LiH³⁺ at a bond length of 1 in a spheroidal cavity and in an electric field: bounding the electron's mean position along the axis from both sides by a moment bootstrap

An electron moves around two fixed nuclei on the z axis: A, of charge 3, at z = −0.5, and B, of charge 1, at z = 0.5. Its distances are a from A and b from B. An electric field of 8 is parallel to z. A hard wall confines it to a + b ≤ 4. E is the ground-state energy. In atomic units, without the constant Coulomb energy between A and B,
  H = −∇²/2 + V, with V = −3/a − 1/b + 8z.
Take it as known from a trial state that E ≤ −10.80274. The trial state's other means are not bounds, however. The task is to bound the electron's mean position along the axis in the exact state, without a basis set.

The configurations are |a − b| ≤ 1 ≤ a + b ≤ 4. Let c = (a² + b² − 1)/(2ab), the cosine of the angle between the directions to A and B. Also z = (a² − b²)/2. The lowest state is unique and has no nodes, so it is a function of a and b. With Δ = ∇²,
  |∇a|² = 1, |∇b|² = 1, ∇a·∇b = c, Δa = 2/a, Δb = 2/b.
The quantity to bound is the mean of O = a²/2 − b²/2. In the trial state, which comes from a large variational calculation, this mean is about −0.95 (computed).

Let ψ be the lowest state, ⟨X⟩ the mean of X with weight |ψ|², and g = ∇ ln ψ. For any function f, ⟨f(H − E)⟩ = 0, which after integrating by parts reads
  ⟨f|g|²/2 + f(V − E) − Δf/4⟩ = 0.
For any vector field Y, integrating by parts gives
  ⟨Y·g + div Y/2⟩ = 0,
where div(h∇v) = ∇h·∇v + hΔv. Here Y and ∇f must stay bounded near the charges, have no jumps, and grow at most like a power, so that no boundary term is left. The bootstrap keeps a few of these identities, forgets that they come from a wave function, and allows any probability distribution of the configuration and of g that satisfies them. The bound is the most extreme mean of any allowed distribution. An identity that this distribution already satisfies can't improve it alone. One that it violates may not either, if other distributions tie with it. To prove a bound, add the identities with multipliers, so that f and Y become sums. Completing the square in g gives
  ⟨f(V − E) − Δf/4 + div Y/2 − |Y|²/(2f)⟩ ≤ 0, provided that f ≥ 0.
As f ≥ 0, this stays true with E raised to −10.80274. Call the function in these brackets U. Then if O + U ≥ C everywhere, ⟨O⟩ ≥ C, and if O − U ≤ C everywhere, ⟨O⟩ ≤ C. “Proved” means that this was verified rigorously for all configurations by Bernstein subdivision. Proved bounds are rounded outwards. Limits are for ε → 0⁺, and a vanishing probability can still add to a mean that is large there. The distributions are rounded, so they meet even the kept identities only to within about 3% of their terms.

Each round scans a list of 27 simple identities (26 for the upper bound) for single additions, taking each f with its matching Y. It also looks for groups, by adding all the identities up to some degree and, if they gain, dropping the least useful in turn. It sets aside additions that gain too little, are numerically doubtful, or would bring more than 6 new identities or 14 in all. Of the rest it keeps the one with the largest estimate of ln(old gap/new gap)/(n + 1), even if another has a better bound. Here n is the number of identities added, and the gap is to the trial state's mean of O. Any other additions shown are picked afterwards, and only if their bounds are worse and don't nearly tie. The tests on the distributions also come afterwards, and play no part in the choice.

First the lower bound. Start with (1), (2) and (3):
  (1) f = 1: ⟨|g|²⟩/2 − 3⟨1/a⟩ − ⟨1/b⟩ + 8⟨z⟩ − E = 0.
  (2) Y = ∇a: ⟨∇a·g⟩ + ⟨1/a⟩ = 0.
  (3) Y = ∇b: ⟨∇b·g⟩ + ⟨1/b⟩ = 0.
These alone give nothing beyond the range of O itself (computed).

Round 1. Some of the candidate identities:
  (4) f = a: ⟨a|g|²⟩/2 − ⟨1/a⟩/2 − 3 − ⟨a/b⟩ + 8⟨az⟩ − E⟨a⟩ = 0.
  (5) Y = a∇a: ⟨a∇a·g⟩ + 3/2 = 0.
  (6) Y = a∇b: ⟨a∇b·g⟩ + ⟨a/b⟩ + ⟨c⟩/2 = 0.
  (7) f = b: ⟨b|g|²⟩/2 − ⟨1/b⟩/2 − 1 − 3⟨b/a⟩ + 8⟨bz⟩ − E⟨b⟩ = 0.
  (8) Y = b∇b: ⟨b∇b·g⟩ + 3/2 = 0.
  (9) f = b²: ⟨b²|g|²⟩/2 − 3/2 − 3⟨b²/a⟩ − ⟨b⟩ + 8⟨b²z⟩ − E⟨b²⟩ = 0.
  (10) Y = b²∇b: ⟨b²∇b·g⟩ + 2⟨b⟩ = 0.
  (11) f = b³: ⟨b³|g|²⟩/2 − 3⟨b⟩ − 3⟨b³/a⟩ − ⟨b²⟩ + 8⟨b³z⟩ − E⟨b³⟩ = 0.
  (12) Y = b∇a: ⟨b∇a·g⟩ + ⟨b/a⟩ + ⟨c⟩/2 = 0.
Adding identities to those kept so far would give (computed):
  (4), (5) and (6): no gain (meaning under about 1% of what is left to gain)
  (8): no gain
  (7), (8) and (12): ⟨O⟩ ≥ −1.96
  (7), (8), (9), (10) and (11): ⟨O⟩ ≥ −1.63
  (5): no gain
Keep (7), (8), (9), (10) and (11). Leaving one of them out would give, for example (computed):
  (7), (8), (9) and (10) alone: ⟨O⟩ ≥ −1.73
  (7), (8), (9) and (11) alone: ⟨O⟩ ≥ −1.83
With f = 1.263 − 2b + 1.1b² − 0.2b³ and Y = 0.5∇a + (1.45 − 2b + 0.5b²)∇b, ⟨O⟩ ≥ −1.66 is proved.
One more round was tried, but did not end in a better proved bound.

Now the upper bound. Start with (1), (2) and (3).
With f = 0.125 and Y = 0.375∇a + 0.125∇b, ⟨O⟩ ≤ −0.35 is proved.
The allowed distribution with the largest ⟨O⟩ is about this one (computed), which no wave function has:
  probability 0.62 at a = 1, b = 2 (on the axis, on the side of A), with g = −3∇a − ∇b
  probability 0.38 at a = 2, b = 1 (on the axis, on the side of B), with g = −3∇a − ∇b
  probability 3.3ε at a = 1 + ε, b = ε (at B), with g = −3∇a − ∇b
  probability 3.2ε at a = ε, b = 1 + ε (at A), with g = −3∇a − ∇b

Round 1. Some of the candidate identities, tested on this distribution with E = −10.80274:
  (8) as above.
    Here the left side is −6.48 + 1.50 ≈ −4.98.
  (5) as above.
    Here the left side is −5.52 + 1.50 ≈ −4.02.
  (6) as above.
    Here the left side is −5.52 + 4.37 + 0.50 ≈ −0.65.
Adding identities to those kept so far would give (computed):
  (8): ⟨O⟩ ≤ −0.63
  (5): ⟨O⟩ ≤ −0.37
  (6): no gain
Keep (8). With f = 0.178 and Y = 0.54∇a + (0.2 − 0.2b)∇b, ⟨O⟩ ≤ −0.62 is proved.
The allowed distribution with the largest ⟨O⟩ is about this one (computed), which no wave function has:
  probability 0.621 at a = 0.29, b = 1.1 (on the side of A), with g = −3.03∇a + 0.11∇b
  probability 0.15 at a = 0.27, b = 1.09 (on the side of A), with g = −3.03∇a + 0.1∇b
  probability 0.13 at a = 1.5, b = 2.5 (at the wall, on the axis, on the side of A), with g = −3.03∇a + 1.69∇b
  probability 0.099 at a = 1.13, b = 0.13 (on the axis, on the side of B), with g = −3.03∇a − 0.978∇b

Round 2. Some of the candidate identities, tested on this distribution with E = −10.80274:
  (13) f = a²: ⟨a²|g|²⟩/2 − 3/2 − ⟨a²/b⟩ − 3⟨a⟩ + 8⟨a²z⟩ − E⟨a²⟩ = 0.
    Here the left side is 1.56 − 1.50 − 1.15 − 1.58 − 4.33 + 5.21 ≈ −1.79.
  (14) Y = a²∇a: ⟨a²∇a·g⟩ + 2⟨a⟩ = 0.
    Here the left side is −1.09 + 1.05 ≈ −0.04.
  (15) Y = a²∇b: ⟨a²∇b·g⟩ + ⟨a²/b⟩ + ⟨ac⟩ = 0.
    Here the left side is −0.98 + 1.15 + 0.41 ≈ 0.58.
  (5) as above.
    Here the left side is −1.37 + 1.50 ≈ 0.13.
  (16) f = ab: ⟨ab|g|²⟩/2 − ⟨a/b⟩/2 − ⟨b/a⟩/2 − ⟨a⟩ − 3⟨b⟩ − ⟨c⟩/2 + 8⟨abz⟩ − E⟨ab⟩ = 0.
    Here the left side is 1.63 − 0.57 − 1.59 − 0.53 − 3.55 − 0.29 − 8.82 + 8.04 ≈ −5.68.
  (17) Y = ab∇a: ⟨ab∇a·g⟩ + 3⟨b⟩/2 + ⟨ac⟩/2 = 0.
    Here the left side is −1.43 + 1.78 + 0.20 ≈ 0.55.
  (18) Y = ab∇b: ⟨ab∇b·g⟩ + 3⟨a⟩/2 + ⟨bc⟩/2 = 0.
    Here the left side is −1.02 + 0.79 + 0.36 ≈ 0.13.
  (9) as above.
    Here the left side is 4.9 − 1.5 − 11.4 − 1.2 − 17.2 + 18.8 ≈ −7.6.
  (19) Y = b²∇a: ⟨b²∇a·g⟩ + ⟨b²/a⟩ + ⟨bc⟩ = 0.
    Here the left side is −3.87 + 3.79 + 0.73 ≈ 0.65.
  (10) as above.
    Here the left side is −2.28 + 2.37 ≈ 0.09.
Adding identities to those kept so far would give (computed):
  (13), (14) and (15): ⟨O⟩ ≤ −0.66
  (5): no gain
  (16), (17) and (18): ⟨O⟩ ≤ −0.69
  (9), (10), (16), (17), (18) and (19): ⟨O⟩ ≤ −0.78
  (14): no gain
Keep (9), (10), (16), (17), (18) and (19). Leaving one of them out would give, for example (computed):
  (9), (10), (16), (17) and (19) alone: ⟨O⟩ ≤ −0.75
  (9), (10), (16), (18) and (19) alone: ⟨O⟩ ≤ −0.73
With f = 0.438 + 0.07ab − 0.11b² and Y = (1.42 + 0.4ab − 0.4b²)∇a + (0.54 − 1.36b − 0.3ab + 0.6b²)∇b, ⟨O⟩ ≤ −0.772 is proved.
One more round was tried, but did not end in a better proved bound.

Together, −1.66 ≤ ⟨O⟩ ≤ −0.772.